Anticommuting sets for the transverse-field Ising model on a graph of six sites and ten bonds

Each site has a spin ½ with Pauli matrices X, Y, Z, and a string is a product of these. Enclose the lowest eigenvalue E₀ of
  (a) H = −Z₁Z₂ − Z₁Z₃ − Z₁Z₄ + Z₂Z₄ + Z₂Z₅ − Z₃Z₄ + Z₃Z₅ − Z₃Z₆ − Z₄Z₆ − Z₅Z₆ − X₁ − 3X₂ − X₃ − X₄ − 3X₅ − X₆
  (b) H = −4Z₁Z₂ − Z₁Z₃ − 4Z₁Z₄ − 4Z₂Z₄ − Z₂Z₅ − Z₃Z₄ − 4Z₃Z₅ − 4Z₃Z₆ − Z₄Z₆ − 4Z₅Z₆ − X₁ − X₂ − 3X₃ − 3X₄ − X₅ − X₆

Bounds are rounded outwards (lower ones down, upper ones up). Percentages come from the rounded numbers as printed.

(a) Giving each term its own lowest eigenvalue, E₀ ≥ −20. These terms anticommute:
  Z₁Z₂ with X₁, X₂
  Z₁Z₃ with X₁, X₃
  Z₁Z₄ with X₁, X₄
  Z₂Z₄ with X₂, X₄
  Z₂Z₅ with X₂, X₅
  Z₃Z₄ with X₃, X₄
  Z₃Z₅ with X₃, X₅
  Z₃Z₆ with X₃, X₆
  Z₄Z₆ with X₄, X₆
  Z₅Z₆ with X₅, X₆
A sum Σ aP of mutually anticommuting strings squares to Σ a², so it is at least −√(Σ a²). Splitting the terms into such groups,
  −X₁ − Z₁Z₂ ≥ −√(1 + 1) = −√2
  −3X₂ + Z₂Z₄ ≥ −√(9 + 1) = −√10
  −X₃ − Z₁Z₃ ≥ −√(1 + 1) = −√2
  −X₄ − Z₃Z₄ ≥ −√(1 + 1) = −√2
  −3X₅ + Z₃Z₅ ≥ −√(9 + 1) = −√10
  −X₆ − Z₃Z₆ ≥ −√(1 + 1) = −√2
  −Z₁Z₄ + Z₂Z₅ − Z₄Z₆ − Z₅Z₆ ≥ −4 (term by term)
and E₀ ≥ −4 − 4√2 − 2√10 ≥ −15.9815.

Putting a = ⟨P⟩ gives Σ⟨P⟩² ≤ 1 on any such set. These inequalities can be added with weights, even where the sets overlap. The weighted sets
  5 × {Z₁Z₂, X₂}
  4 × {Z₁Z₃, X₁}
  1 × {Z₁Z₄, X₁}
  3 × {Z₁Z₄, X₄}
  5 × {Z₂Z₄, X₂}
  4 × {Z₃Z₄, X₃}
  2 × {Z₂Z₅, X₂}
  2 × {Z₂Z₅, X₅}
  5 × {Z₃Z₅, X₅}
  1 × {Z₃Z₆, X₃}
  3 × {Z₃Z₆, X₆}
  2 × {Z₄Z₆, X₄}
  2 × {Z₄Z₆, X₆}
  5 × {Z₅Z₆, X₅}
add up to 5⟨Z₁Z₂⟩² + 4⟨Z₁Z₃⟩² + 4⟨Z₁Z₄⟩² + 5⟨Z₂Z₄⟩² + 4⟨Z₂Z₅⟩² + 4⟨Z₃Z₄⟩² + 5⟨Z₃Z₅⟩² + 4⟨Z₃Z₆⟩² + 4⟨Z₄Z₆⟩² + 5⟨Z₅Z₆⟩² + 5⟨X₁⟩² + 12⟨X₂⟩² + 5⟨X₃⟩² + 5⟨X₄⟩² + 12⟨X₅⟩² + 5⟨X₆⟩² ≤ 44. By Cauchy–Schwarz, with each squared coupling divided by its coefficient in that sum,
  ⟨H⟩² ≤ 44·(1/5 + 1/4 + 1/4 + 1/5 + 1/4 + 1/4 + 1/5 + 1/4 + 1/4 + 1/5 + 1/5 + 9/12 + 1/5 + 1/5 + 9/12 + 1/5) = 1012/5,
so E₀ ≥ −14.2268.

For an upper bound, take these blocks side by side (unnormalized, with Z = 1 on ↑):
  5|↑↑↑⟩ + |↑↑↓⟩ + |↑↓↑⟩ + |↓↑↑⟩ on sites 1, 3 and 4, with ⟨X₁⟩ = ⟨X₃⟩ = ⟨X₄⟩ = 5/14, ⟨Z₁⟩ = ⟨Z₃⟩ = ⟨Z₄⟩ = 13/14, ⟨Z₁Z₃⟩ = ⟨Z₁Z₄⟩ = ⟨Z₃Z₄⟩ = 6/7
  5|↑↑↑⟩ + |↑↑↓⟩ + 6|↑↓↑⟩ + 2|↑↓↓⟩ + 6|↓↑↑⟩ + |↓↑↓⟩ + 5|↓↓↑⟩ + 2|↓↓↓⟩ on sites 2, 5 and 6, with ⟨X₂⟩ = 65/66, ⟨Z₂⟩ = 0, ⟨X₅⟩ = 32/33, ⟨Z₅⟩ = −1/22, ⟨X₆⟩ = 1/2, ⟨Z₆⟩ = 28/33, ⟨Z₂Z₅⟩ = −1/6, ⟨Z₅Z₆⟩ = 1/22
A term's mean is the product of its parts' means in the blocks. This gives ⟨H⟩ = −6/7 − 6/7 − 1/6 − 6/7 + (13/14)·(−1/22) − (13/14)·(28/33) − (13/14)·(28/33) − 1/22 − 5/14 − 3·(65/66) − 5/14 − 5/14 − 3·(32/33) − 1/2 ≤ −11.8365.

Hence −14.2268 ≤ E₀ ≤ −11.8365, a gap of 20% of the trial energy's depth below the spectrum's mean (at 0). Numerically (uncertified) E₀ ≈ −12.1393, so the lower bound has 87% of the slack. In the numerical ground state the sets have Σ⟨P⟩² ≈ 0.95, 0.91, 0.88, 0.76, 0.95, 0.86, 0.98, 0.98, 0.95, 0.76, 0.88, 0.78, 0.91, 0.95. Equality in the bound would need, among other things, ⟨Z₂Z₅⟩ ≈ −0.77, ⟨Z₂Z₄⟩ ≈ −0.62 and ⟨Z₃Z₅⟩ ≈ −0.62, where that state has −0.17, −0.05 and −0.05.

(b) Term by term, E₀ ≥ −38. Grouping the terms,
  −X₁ − 4Z₁Z₂ ≥ −√(1 + 16) = −√17
  −X₂ − 4Z₂Z₄ ≥ −√(1 + 16) = −√17
  −3X₃ − 4Z₃Z₅ ≥ −√(9 + 16) = −5
  −3X₄ − 4Z₁Z₄ ≥ −√(9 + 16) = −5
  −X₅ − 4Z₅Z₆ ≥ −√(1 + 16) = −√17
  −X₆ − 4Z₃Z₆ ≥ −√(1 + 16) = −√17
  −Z₁Z₃ − Z₃Z₄ − Z₂Z₅ − Z₄Z₆ ≥ −4 (term by term)
and E₀ ≥ −14 − 4√17 ≥ −30.4925.

The weighted sets
  3 × {Z₁Z₂, X₁}
  1 × {Z₁Z₂, X₂}
  1 × {Z₁Z₃, X₃}
  4 × {Z₁Z₄, X₄}
  1 × {Z₂Z₄, X₂}
  3 × {Z₂Z₄, X₄}
  1 × {Z₃Z₄, X₃}
  1 × {Z₂Z₅, X₂}
  4 × {Z₃Z₅, X₃}
  2 × {Z₃Z₆, X₃}
  2 × {Z₃Z₆, X₆}
  1 × {Z₄Z₆, X₄}
  3 × {Z₅Z₆, X₅}
  1 × {Z₅Z₆, X₆}
add up to 4⟨Z₁Z₂⟩² + ⟨Z₁Z₃⟩² + 4⟨Z₁Z₄⟩² + 4⟨Z₂Z₄⟩² + ⟨Z₂Z₅⟩² + ⟨Z₃Z₄⟩² + 4⟨Z₃Z₅⟩² + 4⟨Z₃Z₆⟩² + ⟨Z₄Z₆⟩² + 4⟨Z₅Z₆⟩² + 3⟨X₁⟩² + 3⟨X₂⟩² + 8⟨X₃⟩² + 8⟨X₄⟩² + 3⟨X₅⟩² + 3⟨X₆⟩² ≤ 28. By Cauchy–Schwarz,
  ⟨H⟩² ≤ 28·(16/4 + 1 + 16/4 + 16/4 + 1 + 1 + 16/4 + 16/4 + 1 + 16/4 + 1/3 + 1/3 + 9/8 + 9/8 + 1/3 + 1/3) = 2653/3,
so E₀ ≥ −29.7378.

For an upper bound, take these blocks side by side:
  |↓↓↑⟩ + 6|↓↓↓⟩ on sites 1, 2 and 4, with ⟨X₁⟩ = ⟨X₂⟩ = 0, ⟨Z₁⟩ = ⟨Z₂⟩ = −1, ⟨X₄⟩ = 12/37, ⟨Z₄⟩ = −35/37, ⟨Z₁Z₂⟩ = 1, ⟨Z₁Z₄⟩ = ⟨Z₂Z₄⟩ = 35/37
  |↑↓↓⟩ + 6|↓↓↓⟩ on sites 3, 5 and 6, with ⟨X₃⟩ = 12/37, ⟨Z₃⟩ = −35/37, ⟨X₅⟩ = ⟨X₆⟩ = 0, ⟨Z₅⟩ = ⟨Z₆⟩ = −1, ⟨Z₃Z₅⟩ = ⟨Z₃Z₆⟩ = 35/37, ⟨Z₅Z₆⟩ = 1
This gives ⟨H⟩ = −4 − (−1)·(−35/37) − 4·(35/37) − 4·(35/37) − (−1)·(−1) − (−35/37)·(−35/37) − 4·(35/37) − 4·(35/37) − (−35/37)·(−1) − 4 − 3·(12/37) − 3·(12/37) ≤ −28.8677.

Hence −29.7378 ≤ E₀ ≤ −28.8677, a gap of 3.0% of the trial energy's depth below the spectrum's mean (at 0). Numerically E₀ ≈ −29.1140, so the lower bound has 72% of the slack. In the ground state the sets have Σ⟨P⟩² ≈ 0.99, 0.99, 0.99, 0.99, 0.92, 0.99, 0.92, 0.99, 0.99, 0.99, 0.92, 0.99, 0.99, 0.99. Equality in the bound would need, among other things, ⟨X₂⟩ ≈ 0.31, ⟨X₅⟩ ≈ 0.31 and ⟨X₁⟩ ≈ 0.31, where that state has 0.12, 0.12 and 0.12.